Two qubits with ZZ coupling, and two modes with transverse and bond coupling

With Pauli matrices X, Y, Z and untruncated oscillators a and b, in units of a's quantum,
H = 1.5(Z₁ + Z₂) + Z₁Z₂ + a†a + 2b†b + 0.5(X₁ − X₂)(a + a†) + 0.3Z₁Z₂(b + b†).
Bound the ground energy E from below, by sums of squares and by constraints on the ground state's moments.

Bounds are rounded outwards (lower ones down, upper ones up). Gaps and percentages come from the printed numbers, unless stated otherwise.

H is real and commutes with Z₁Z₂(−1)^(a†a) and the relabelling (2 → 1, 1 → 2, a → −a). A Ritz state with up to 10 quanta gives E ≤ −2.3577485, which is S ≈ 0.358 below the uncoupled level at −2.000. Dropping the squares A†A with A = 0.5(X₁ − X₂) + a and 2A†A with A = 0.15Z₁Z₂ + b leaves −0.545 + 1.5(Z₁ + Z₂) + 0.5X₁X₂ + Z₁Z₂, so E ≥ −2.5864, a gap of 0.64 S.

Any other squares A†A may be dropped too, if what remains acts on the qubits alone. Letting A combine a, a†, b, b† and qubit operators of the same symmetry gives −2.3956, closing 83% of that gap. Further terms in A, the best pair first, with the runners-up in brackets:
X₁X₂a and X₁X₂a†: −2.3744, 93% closed (in their place, the pair with Z₁Z₂a would reach about −2.3783 and that with Y₁Y₂a −2.3808).
(i(Y₁Z₂a − Z₁Y₂a)) and (i(Y₁Z₂a† − Z₁Y₂a†)): −2.3664, 96% closed (in their place, the pair with (X₁a − X₂a) would reach about −2.3723 and that with Y₁Y₂a −2.3730).
Y₁Y₂b and Y₁Y₂b†: −2.3643, 97% closed (in their place, the pair with X₁X₂b would reach about −2.3646 and that with (X₁a − X₂a) −2.3649).
(i(Y₁b − Y₂b)) and (i(Y₁b† − Y₂b†)): −2.3613, 98% closed (in their place, the pair with (X₁Z₂b − Z₁X₂b) would reach about −2.3613 and that with X₁X₂b −2.3634).
Y₁Y₂a and Y₁Y₂a†: −2.3602, 99% closed (in their place, the pair with Z₁Z₂a would reach about −2.3602 and that with (X₁a − X₂a) −2.3603).

Pruned and rounded, such a certificate is H = R + Σ Qᵢⱼvᵢ†vⱼ, with Q positive semidefinite and given by its lower triangle:
v = (X₁ − X₂, i(Y₁ − Y₂), X₁Z₂ − Z₁X₂, i(Y₁Z₂ − Z₁Y₂), a, a†, X₁X₂a, X₁X₂a†),
Q = [0.395; −0.238, 0.235; 0.238, −0.152, 0.235; −0.167, 0.137, −0.137, 0.099; 0.208, −0.084, 0.006, −0.028, 0.429; 0.042, −0.084, −0.006, −0.028, 0, 0.071; −0.208, 0.006, −0.084, 0.028, −0.053, 0, 0.429; −0.042, −0.006, −0.084, 0.028, 0, 0.053, 0, 0.071].
v = (Z₁Z₂, b),
Q = [0.046; 0.3, 2].
Expanding reproduces H's terms with oscillators, here up to adjoints and relabelling:
X₁a: 0.208 + 0.042 + 0.208 + 0.042 = 0.5
Z₁Z₂b: 0.3
a†a: 0.429 + 0.071 + 0.429 + 0.071 = 1
b†b: 2
iY₁a: 0.084 − 0.084 + 0.084 − 0.084 = 0
X₁Z₂a: 0.006 − 0.006 + 0.006 − 0.006 = 0
iY₁Z₂a: 0.028 − 0.028 + 0.028 − 0.028 = 0
X₁X₂a†a: −2·0.053 + 2·0.053 = 0
What remains is R = −2.116 + 0.274X₁X₂ + 0.272Y₁Y₂ − 0.276Z₁Z₂, whose lowest eigenvalue gives E ≥ −2.394. This short version closes 84% of the first gap.

Allowing every A that is linear in the oscillators is the same as minimizing ⟨H⟩ over moments of degree 2 with all ⟨A†A⟩ ≥ 0, and gives −2.35797. An eigenstate also has ⟨[H, O]⟩ = 0, which that optimum violates. Of the most violated cases, these four gain most, with shares from unrounded bounds:
[H, X₁X₂b²] = 0.6Y₁Y₂b − 4X₁X₂b² + 3i(X₁Y₂b² + Y₁X₂b²) has the mean −0.025. Imposed alone, it closes 6.6% of what is left.
[H, X₁X₂a²] = X₁a − X₂a − 2X₁X₂a² + 3i(X₁Y₂a² + Y₁X₂a²) has the mean −0.0077. Imposed alone, it closes 1.3% of what is left.
[H, X₁a] = −0.5 + 0.5X₁X₂ − X₁a + 3iY₁a + 2iY₁Z₂a + 0.6i(Y₁Z₂ab + Y₁Z₂b†a) has the mean 0.0014. Imposed alone, it closes under 1% of what is left.
[H, Z₁Z₂b] = −0.3 − 2Z₁Z₂b − i(Y₁Z₂ab + Y₁Z₂a†b − Z₁Y₂ab − Z₁Y₂a†b) has the mean 0.0021. Imposed alone, it closes under 1% of what is left.
A ground state has ⟨O†[H, O]⟩ ≥ 0 as well, since O cannot lower its energy. The cases that limit the fourth moments are
O = a²: ⟨X₁a†²a − X₂a†²a + 2a†²a²⟩ ≤ 0.
O = ab: ⟨0.5(X₁a†b†b − X₂a†b†b) + 0.3Z₁Z₂a†b†a + 3a†b†ab⟩ ≤ 0.
O = b²: ⟨0.6Z₁Z₂b†²b + 4b†²b²⟩ ≤ 0.

In the table O runs over the products whose commutator fits the degree, and ⟨Oᵢ†[H, Oⱼ]⟩ is a positive matrix. A row keeps the bound from a subset of its constraints if that came out higher.
constraints | moments | lower bound | gap/S | time
degree 2: squares | 44 | −2.35797 | 6.2e-4 | 10 ms
and [H, O] | 44 | −2.35790 | 4.2e-4 | 10 ms
and O†[H, O] | 44 | −2.35790 | 4.2e-4 | 40 ms
degree 4: squares alone | 189 | −2.35797 | 6.2e-4 | 0.1 s
and O†[H, O] for O = a², ab, b² | 189 | −2.357765 | 4.6e-5 | 0.1 s
and [H, O] | 189 | −2.3577573 | 2.5e-5 | 0.1 s
and O†[H, O] | 189 | −2.3577573* | 2.5e-5 | 0.5 s
*Proved, but the solver was too inaccurate to tell whether these constraints give more.
Squares of degree 4 alone gain nothing, as their quartic terms cannot cancel. The solver's residuals are bounded with the ground state's ‖aᵏψ‖ ≤ 1 and ‖bᵏψ‖ ≤ 0.15ᵏ, which follow from taking those powers for O. Maximizing ⟨H⟩ under the last row's constraints gives E ≤ −2.357715 with no trial state.

With ⟨H⟩ held below the Ritz bound, the sixth row encloses these moments of the equal mixture of ground states:
moment | first row's optimum (uncertified) | proved
⟨Z₁⟩ | −0.822 | [−0.8224, −0.8222]
⟨Z₁Z₂⟩ | 0.668 | [0.6683, 0.6685]
⟨X₁a⟩ | −0.409 | [−0.4089, −0.4087]
⟨Z₁Z₂b⟩ | −0.106 | [−0.1052, −0.1051]
⟨a²⟩ | 0.409 | [0.4087, 0.4089]
⟨a†a⟩ | 0.296 | [0.2954, 0.2956]
⟨b†b⟩ | 0.013 | [0.0129, 0.0130]